A wire with two sharp bends

A hard-walled strip of width 1 has mitred corners. Its centre line comes from infinity, turns 120° left at A, runs 2.5, turns 30° left at B, and goes on for ever. Bound the eigenvalues λₙ of −∇² below the continuum's edge π².

Bounds are rounded outwards (lower ones down, upper ones up). Gaps and binding energies come from the printed numbers.

A 60° sector of radius 2 fits into the outer corner at A, out to the inner corner. The first zero of J₃ is below 6.381, so λ₁ ≤ (6.381/2)² ≤ 10.18, too high to show binding.

Let the two leads start 1/4 beyond the first and last inner corners. Cut each lead off. A hard wall at the cut raises the levels. A Robin wall with the coefficient κ = √(t − ε), where t is that lead's threshold, can only lower any level that lies below the energy ε. With ε at the edge, finite elements (Lehmann–Goerisch from below, Ritz from above) bracket the count:

lead kept, in widths | Robin levels ≥ | hard levels ≤ | count | time
0 | 7.492, 10.21 | 8.562, 11.98 | 1 | 0.4 s
1/2 | 7.800, 10.09 | 8.052, 11.15 | 1 | 0.5 s
3/2 | 7.901, 9.995 | 7.927, 10.49 | 1 | 0.2 s

Putting ε at the level gives the lower bound below, and trial tails that decay at the rate κ give the upper one. Binding is the edge minus the upper bound.

n | κ | lower | upper | binding/edge | gap/binding
1 | 1.396 | 7.9135 | 7.9173 | 19.8% | 0.19%

So exactly one level lies below the edge. By the same method, a lone bend has its lowest level in [9.8597, 9.8599] at 30° and [7.9131, 7.9186] at 120°. So by the upper bounds λ₁ binds 1.00 times as strongly as the sharpest bend alone. The table gives the trial probabilities (uncertified).

n | AB | both ends
1 | 49.9% | 50.1%